Counting the levels of a harmonic trap with a soft Coulomb centre

In the continuum in three dimensions, H = −½∇² + V(r) (ħ = 1, unit mass), with V(r) = r²/2 − 20/√(1 + r²). For E = 4, 0.3 and −4, limit the number N(ℓ) of levels below E with angular momentum ℓ, and the total Σ(2ℓ + 1)N(ℓ).

Limits and their constants are rounded outwards to the digits shown (lower ones down, upper ones up), before being turned into whole counts. The tables' limits and the percentages come from the printed numbers.

In t = ln r, N(ℓ) counts the levels of −d²/dt² − q below −λ², where λ = ℓ + ½ and q = r²(E − V)/0.5. At E = 4, q = 8r² − r⁴ + 40r²/√(1 + r²), which peaks at r ≈ 2.8 and vanishes at 4.16. As q ≤ 106.74 ≤ 10.5², only ℓ ≤ 9 can count (Hardy). Each nodal interval needs its own share of ∫q₊^p dt, where q₊ = max(q, 0) (Bargmann for p = 1, otherwise Glaser–Martin–Grosse–Thirring):
∫q₊ dt ≈ 125.49, times 1/2, gives N ≤ 62.75/λ
∫q₊² dt ≈ 9036.1, times 3/16, gives N ≤ 1695/λ³
∫q₊⁴ dt ≈ 7.0717×10⁷, times 945/8192, gives N ≤ 8158000/λ⁷
∫√q₊ dt ≈ 18.571, times 2/π, gives N ≤ 11.83, as V is monotonic (Calogero–Cohn)
Solvable wells in t, with y ∝ r^b, give both limits. Morse's c + A(2y − y²) has ⌈(√A − √(λ² − c))/|b| − ½⌉ levels. A negative count means none. Interval arithmetic proves:
(a) Aimed at ℓ = 6, y = (r/2.8)² allows q ≥ −3.29 + 110(2y − y²), so N ≥ ⌈4.744 − √(λ² + 3.29)/2⌉.
(b) Aimed at ℓ = 0, y = (r/2.9)² allows q ≥ 100(2y − y²), so N ≥ ⌈4.500 − λ/2⌉.
(c) Aimed at ℓ = 0, y = (r/2.8)^(3/2) allows q ≤ 110(2y − y²), so N ≤ ⌈6.493 − 2λ/3⌉.
The table has the three integral limits that depend on λ, which are to be rounded down, and the lettered ones, which are to be rounded up. Then come the range that all the limits prove, Calogero and Cohn's included, and the true N from a validated node count.
ℓ | p=1 | p=2 | p=4 | (a) | (b) | (c) | proved | N
0 | 125.5 | 13600 | 1050000000 | 3.80 | 4.25 | 6.16 | 5–7 | 6
1 | 41.9 | 503 | 478000 | 3.56 | 3.75 | 5.50 | 4–6 | 5
2 | 25.1 | 109 | 13400 | 3.19 | 3.25 | 4.83 | 4–5 | 5
3 | 17.93 | 39.6 | 1270 | 2.77 | 2.75 | 4.16 | 3–5 | 4
4 | 13.95 | 18.7 | 219 | 2.31 | 2.25 | 3.50 | 3–4 | 3
5 | 11.5 | 10.2 | 53.6 | 1.84 | 1.75 | 2.83 | 2–3 | 3
6 | 9.66 | 6.18 | 16.7 | 1.36 | 1.25 | 2.16 | 2–3 | 2
7 | 8.37 | 4.02 | 6.12 | 0.88 | 0.75 | 1.50 | 1–2 | 2
8 | 7.39 | 2.77 | 2.55 | 0.39 | 0.25 | 0.83 | 1 | 1
9 | 6.61 | 1.98 | 1.17 | −0.10 | −0.25 | 0.16 | 0–1 | 0
The total, 207, is bracketed by 5 + 12 + 20 + 21 + 27 + 22 + 26 + 15 + 17 = 165 and 7 + 18 + 25 + 35 + 36 + 33 + 39 + 30 + 17 + 19 = 259. For ℓ ≤ 9, Bargmann alone allows 1200, and all the integrals 576. Numerically, as λ rises from ½, N drops at λ ≈ 0.81, 2.68, 4.44, 6.14, 7.82 and 9.49. These have Σλ ≈ 31.38 and Σλ³ ≈ 1672, which are 50% and 99% of their Lieb–Thirring limits, 62.75 and 1695.

At E = 0.3, q = 0.6r² − r⁴ + 40r²/√(1 + r²), which peaks at r ≈ 2.2 and vanishes at 3.43. As q ≤ 59.66 ≤ 8.5², only ℓ ≤ 7 can count. The integrals are about 71.838, 2920.9, 7197300 and 14.085, so N ≤ 35.92/λ, 547.7/λ³, 830300/λ⁷ and 8.97.
(a) Aimed at ℓ = 0, y = (r/2.3)² allows q ≥ 59(2y − y²), so N ≥ ⌈3.340 − λ/2⌉.
(b) Aimed at ℓ = 0, y = (r/2.2)^(3/2) allows q ≤ 61(2y − y²), so N ≤ ⌈4.707 − 2λ/3⌉.
ℓ | p=1 | p=2 | p=4 | (a) | (b) | proved | N
0 | 71.9 | 4390 | 107000000 | 3.09 | 4.38 | 4–5 | 4
1 | 23.95 | 163 | 48600 | 2.59 | 3.71 | 3–4 | 4
2 | 14.4 | 35.1 | 1370 | 2.09 | 3.05 | 3–4 | 3
3 | 10.3 | 12.8 | 130 | 1.59 | 2.38 | 2–3 | 3
4 | 7.99 | 6.02 | 22.3 | 1.09 | 1.71 | 2 | 2
5 | 6.54 | 3.30 | 5.46 | 0.59 | 1.05 | 1–2 | 1
6 | 5.53 | 1.995 | 1.70 | 0.09 | 0.38 | 1 | 1
7 | 4.79 | 1.30 | 0.63 | −0.41 | −0.29 | 0 | 0
The total, 94, is bracketed by 4 + 9 + 15 + 14 + 18 + 11 + 13 = 84 and 5 + 12 + 20 + 21 + 18 + 22 + 13 = 111.

At E = −4, q = −8r² − r⁴ + 40r²/√(1 + r²), which peaks at r ≈ 1.6 and vanishes at 2.56. As q ≤ 27.27 ≤ 5.5², only ℓ ≤ 4 can count. The integrals are about 32.983, 618.08, 320760 and 9.5117, so N ≤ 16.492/λ, 115.9/λ³, 37010/λ⁷ and 6.06.
(a) Aimed at ℓ = 0, y = (r/1.6)² allows q ≥ 27(2y − y²), so N ≥ ⌈2.098 − λ/2⌉.
(b) Aimed at ℓ = 0, y = (r/1.7)^(3/2) allows q ≤ 28(2y − y²), so N ≤ ⌈3.028 − 2λ/3⌉.
ℓ | p=1 | p=2 | p=4 | (a) | (b) | proved | N
0 | 32.99 | 928 | 4740000 | 1.84 | 2.70 | 2–3 | 3
1 | 10.995 | 34.4 | 2170 | 1.34 | 2.03 | 2–3 | 2
2 | 6.60 | 7.42 | 60.7 | 0.84 | 1.37 | 1–2 | 2
3 | 4.72 | 2.71 | 5.76 | 0.34 | 0.70 | 1 | 1
4 | 3.67 | 1.28 | 0.991 | −0.16 | 0.03 | 0 | 0
The total, 26, is bracketed by 2 + 6 + 5 + 7 = 20 and 3 + 9 + 10 + 7 = 29.